Two spin-½ fermions on a ring with a barrier

Two spin-½ fermions (ħ = m = 1) move in the continuum on a ring of circumference 12, with −6 ≤ x ≤ 6, in the potential v(x) = χ[−0.5, 0.5], where χ is 1 on its interval and 0 elsewhere. They have the Rydberg-dressed repulsion w(r) = 0.5/[1 + (r/2)⁶] along the chord r = (12/π)|sin(πΔx/12)|. E is the lowest singlet without flux. What does a flux Φ of half a quantum do?

Bounds, including those on w and one-particle levels, are rounded outwards (lower ones down, upper ones up). Tabulated gaps come from the printed numbers.

The lowest one-particle levels are:
Φ | orbital | free wavenumber | energy to first order in v | certified at least
0 | 1 | 0 | 0 + 0.0833 | 0.0278
0 | 2, 3 | ±(1/6)π | 0.1371 + 0.0833 ± 0.0796 | 0.1402, 0.2510
0 | 4, 5 | ±(1/3)π | 0.5483 + 0.0833 ± 0.0689 | 0.5607, 0.7022
½ | 1, 2 | ±(1/12)π | 0.0343 + 0.0833 ± 0.0824 | 0.0350, 0.1113
Dropping w gives E ≥ 2 × 0.0278 = 0.0556, and w ≥ w(12/π) ≥ 0.010 raises that to 0.0656.

A preliminary trial state gives E ≤ 0.19. Bazley's inequality w ≥ P[P(w + c)⁻¹P]⁻¹P − c holds for any projection P and shift c > 0. If P keeps the orbital products with energy under the cutoff 0.19 + c, all others stay at or above 0.19, and a finite matrix gives the bound. For the orbitals (1,1) alone, ⟨w⟩ ≈ 0.237 would become 1/7.206 − 0.05 ≈ 0.089 at c = 0.05. The cutoff 0.24 keeps (1,1) and (1,2), where 1/(w + 0.05) ≈ [[7.206, 0], [0, 4.542]]. From unrounded entries and orbital energies, H becomes [[0.144, 0], [0, 0.338]], which gives 0.144. The best trial state's main configurations in the first eight orbitals have these uncertified weights.
orbitals | energy | in that matrix's lowest state | in the best trial state
(1,1) | 2 × 0.0278 = 0.0556 | 1.0000 | 0.7256
(2,2) | 2 × 0.1402 = 0.2804 | left out | 0.1758
(1,3) | 0.0278 + 0.2510 = 0.2788 | left out | 0.0830
(3,3) | 2 × 0.2510 = 0.5020 | left out | 0.0144
(2,4) | 0.1402 + 0.5607 = 0.7009 | left out | 0.0009
all others | – | under 0.0005 | 0.0003

Rayleigh–Ritz gives upper bounds, and gaps are relative to w's effect, 0.126.
c | cutoff | states | lower | upper | gap | time
0.05 | 0.24 | 2 | 0.14 | 0.30 | 127% | 30 ms
0.3 | 0.49 | 5 | 0.1803 | 0.1901 | 7.8% | 30 ms
1 | 1.19 | 13 | 0.18177 | 0.18229 | 0.41% | 30 ms
3 | 3.19 | 38 | 0.182035 | 0.182120 | 0.067% | 30 ms
10 | 10.19 | 121 | 0.1820591 | 0.1820648 | 0.0045% | 50 ms
At the fixed cutoff 3.19, c = 0.15 gives 0.181413, c = 1.5 gives 0.181967, c = 3 gives 0.182035 and c = 3.3 gives only the omitted states' 3.19 − 3.3 = −0.11. Altogether 0.1820591 ≤ E ≤ 0.1820648. Even without w, the enclosures of the orbital energies would leave a gap of 2.6×10⁻⁶.

The same method encloses the other states.
state | bound without w | main orbitals and weight | lower | upper | minus E
lowest triplet at Φ = 0 | 0.1680 | (1,2), 97% | 0.2150851 | 0.2150883 | [0.0330203, 0.0330292]
lowest singlet at Φ = ½ | 0.0700 | (1,1), 62% | 0.2033205 | 0.2033238 | [0.0212557, 0.0212647]
lowest triplet at Φ = ½ | 0.1463 | (1,2), 98% | 0.1948381 | 0.1948435 | [0.0127733, 0.0127844]
The flux raises the ground state by between 0.0127733 and 0.0127844. The ground state is a singlet at Φ = 0 and a triplet at Φ = ½.

Other repulsions give:
w | ground state at Φ = 0 | at Φ = ½ | shift
0.05/[1 + (r/2)⁶] | singlet [0.07786, 0.07787] | singlet [0.09451, 0.09452] | [0.01664, 0.01666]
0.125/[1 + (r/2)⁶] | singlet [0.10599, 0.10600] | singlet [0.12525, 0.12526] | [0.01925, 0.01927]
0.25/[1 + (r/2)⁶] | singlet [0.14070, 0.14071] | singlet [0.16213, 0.16215] | [0.02142, 0.02145]
0.75/[1 + (r/2)⁶] | singlet [0.20709, 0.20711] | triplet [0.21288, 0.21289] | [0.00577, 0.00580]